Counting the bound states of the well e^(−r) − e^(−3r/2)/2

In the continuum in three dimensions, H = −∇² + V(r) (ħ = 1, mass ½), with V(r) = −120(e^(−r) − e^(−3r/2)/2). For E = 0, −7 and −17, limit the number N(ℓ) of levels below E with angular momentum ℓ, and the total Σ(2ℓ + 1)N(ℓ).

Limits and their constants are rounded outwards to the digits shown (lower ones down, upper ones up), before being turned into whole counts. The tables' limits and the percentages come from the printed numbers.

In t = ln r, N(ℓ) counts the levels of −d²/dt² − q below −λ², where λ = ℓ + ½ and q = r²(E − V). At E = 0, q = 60r²(2e^(−r) − e^(−1.5r)), which peaks at r ≈ 2.2. As q ≤ 53.65 ≤ 7.5², only ℓ ≤ 6 can count (Hardy). Each nodal interval needs its own share of ∫q₊^p dt, where q₊ = max(q, 0) (Bargmann for p = 1, otherwise Glaser–Martin–Grosse–Thirring):
∫q₊ dt = 280/3 ≈ 93.333, times 1/2, gives N ≤ 46.67/λ
∫q₊² dt = 259112/75 ≈ 3454.8, times 3/16, gives N ≤ 647.8/λ³
∫q₊⁴ dt ≈ 6944500, times 945/8192, gives N ≤ 801100/λ⁷
∫√q₊ dt ≈ 18.884, times 2/π, gives N ≤ 12.03, as V is monotonic (Calogero–Cohn)
Solvable wells in t, with y ∝ r^b, give both limits. Morse's c + A(2y − y²) has ⌈(√A − √(λ² − c))/|b| − ½⌉ levels. Pöschl and Teller's c + Ay/(1 + y)² has ⌈(√(A + b²/4) − 2√(λ² − c))/b − ½⌉ levels. A negative count means none. Interval arithmetic proves:
(a) Aimed at ℓ = 4, y = (r/2.4)^(3/4) allows q ≥ −35.39 + 85(2y − y²), so N ≥ ⌈11.792 − 4√(λ² + 35.39)/3⌉.
(b) Aimed at ℓ = 0, y = r/2.8 allows q ≥ −4.81 + 46(2y − y²), so N ≥ ⌈6.282 − √(λ² + 4.81)⌉.
(c) Aimed at ℓ = 4, y = (r/2.1)^(5/2) allows q ≤ 9.03 + 188y/(1 + y)², so N ≤ ⌈5.008 − 4√(λ² − 9.03)/5⌉ for λ² > 9.03.
(d) Aimed at ℓ = 0, y = (r/2)² allows q ≤ 0.01 + 228y/(1 + y)², so N ≤ ⌈7.067 − √(λ² − 0.01)⌉.
The table has the three integral limits that depend on λ, which are to be rounded down, and the lettered ones, which are to be rounded up. Then come the range that all the limits prove, Calogero and Cohn's included, and the true N from a validated node count.
ℓ | p=1 | p=2 | p=4 | (a) | (b) | (c) | (d) | proved | N
0 | 93.4 | 5190 | 103000000 | 3.83 | 4.03 | none | 6.58 | 5–7 | 6
1 | 31.2 | 192 | 46900 | 3.61 | 3.62 | none | 5.58 | 4–6 | 5
2 | 18.7 | 41.5 | 1320 | 3.18 | 2.95 | none | 4.57 | 4–5 | 4
3 | 13.4 | 15.2 | 125 | 2.58 | 2.15 | 3.58 | 3.57 | 3–4 | 3
4 | 10.4 | 7.11 | 21.5 | 1.84 | 1.27 | 2.33 | 2.57 | 2–3 | 3
5 | 8.49 | 3.90 | 5.27 | 0.98 | 0.36 | 1.33 | 1.57 | 1–2 | 2
6 | 7.18 | 2.36 | 1.64 | 0.04 | −0.58 | 0.40 | 0.57 | 1 | 1
The total, 124, is bracketed by 5 + 12 + 20 + 21 + 18 + 11 + 13 = 100 and 7 + 18 + 25 + 28 + 27 + 22 + 13 = 140. For ℓ ≤ 6, Bargmann alone allows 636, and all the integrals 301. Numerically, as λ rises from ½, N drops at λ ≈ 0.869, 2.187, 3.413, 4.581, 5.708 and 6.802. These have Σλ ≈ 23.560 and Σλ³ ≈ 647.69, which are 50% and 99.98% of their Lieb–Thirring limits, 46.67 and 647.8.

At E = −7, q = r²(−7 + 120e^(−r) − 60e^(−1.5r)), which peaks at r ≈ 1.5 and vanishes at 2.70. As q ≤ 30.29 ≤ 6.5², only ℓ ≤ 5 can count. The integrals are about 40.325, 847.05, 545790 and 10.881, so N ≤ 20.17/λ, 158.9/λ³, 62970/λ⁷ and 6.93.
(a) Aimed at ℓ = 4, y = r/1.5 allows q ≥ −24.26 + 54(2y − y²), so N ≥ ⌈6.848 − √(λ² + 24.26)⌉.
(b) Aimed at ℓ = 0, y = (r/1.6)^(3/2) allows q ≥ −0.77 + 30(2y − y²), so N ≥ ⌈3.151 − 2√(λ² + 0.77)/3⌉.
(c) Aimed at ℓ = 4, y = (r/1.5)³ allows q ≤ 8.43 + 88y/(1 + y)², so N ≤ ⌈8/3 − 2√(λ² − 8.43)/3⌉ for λ² > 8.43.
(d) Aimed at ℓ = 0, y = (r/1.1)^(5/2) allows q ≤ 0.09 + 168y/(1 + y)², so N ≤ ⌈4.709 − 4√(λ² − 0.09)/5⌉.
ℓ | p=1 | p=2 | p=4 | (a) | (b) | (c) | (d) | proved | N
0 | 40.4 | 1280 | 8070000 | 1.89 | 2.47 | none | 4.39 | 3–5 | 3
1 | 13.5 | 47.1 | 3690 | 1.69 | 1.99 | none | 3.54 | 2–4 | 3
2 | 8.07 | 10.2 | 104 | 1.32 | 1.38 | none | 2.73 | 2–3 | 2
3 | 5.77 | 3.71 | 9.79 | 0.80 | 0.74 | 1.37 | 1.92 | 1–2 | 1
4 | 4.49 | 1.75 | 1.69 | 0.17 | 0.09 | 0.38 | 1.12 | 1 | 1
5 | 3.67 | 0.96 | 0.42 | −0.54 | −0.57 | −0.44 | 0.32 | 0 | 0
The total, 38, is bracketed by 3 + 6 + 10 + 7 + 9 = 35 and 5 + 12 + 15 + 14 + 9 = 55.

At E = −17, q = r²(−17 + 120e^(−r) − 60e^(−1.5r)), which peaks at r ≈ 1.1 and vanishes at 1.72. As q ≤ 13.87 ≤ 4.5², only ℓ ≤ 3 can count. The integrals are about 16.974, 161.19, 21594 and 6.8864, so N ≤ 8.487/λ, 30.23/λ³, 2492/λ⁷ and 4.39.
(a) Aimed at ℓ = 2, y = r^(5/4) allows q ≥ −5.99 + 19(2y − y²), so N ≥ ⌈2.987 − 4√(λ² + 5.99)/5⌉.
(b) Aimed at ℓ = 0, y = r^(3/2) allows q ≥ −0.62 + 12(2y − y²), so N ≥ ⌈1.809 − 2√(λ² + 0.62)/3⌉.
(c) Aimed at ℓ = 2, y = r³ allows q ≤ 2.2 + 48y/(1 + y)², so N ≤ ⌈1.863 − 2√(λ² − 2.2)/3⌉ for λ² > 2.2.
(d) Aimed at ℓ = 0, y = (r/0.85)^(5/2) allows q ≤ 0.1 + 64y/(1 + y)², so N ≤ ⌈2.739 − 4√(λ² − 0.1)/5⌉.
ℓ | p=1 | p=2 | p=4 | (a) | (b) | (c) | (d) | proved | N
0 | 16.98 | 242 | 319000 | 0.98 | 1.18 | none | 2.43 | 2–3 | 2
1 | 5.66 | 8.96 | 146 | 0.69 | 0.67 | 1.72 | 1.57 | 1–2 | 1
2 | 3.40 | 1.94 | 4.09 | 0.18 | 0.06 | 0.53 | 0.76 | 1 | 1
3 | 2.43 | 0.71 | 0.39 | −0.43 | −0.59 | −0.25 | −0.04 | 0 | 0
The total, 10, is bracketed by 2 + 3 + 5 = 10 and 3 + 6 + 5 = 14.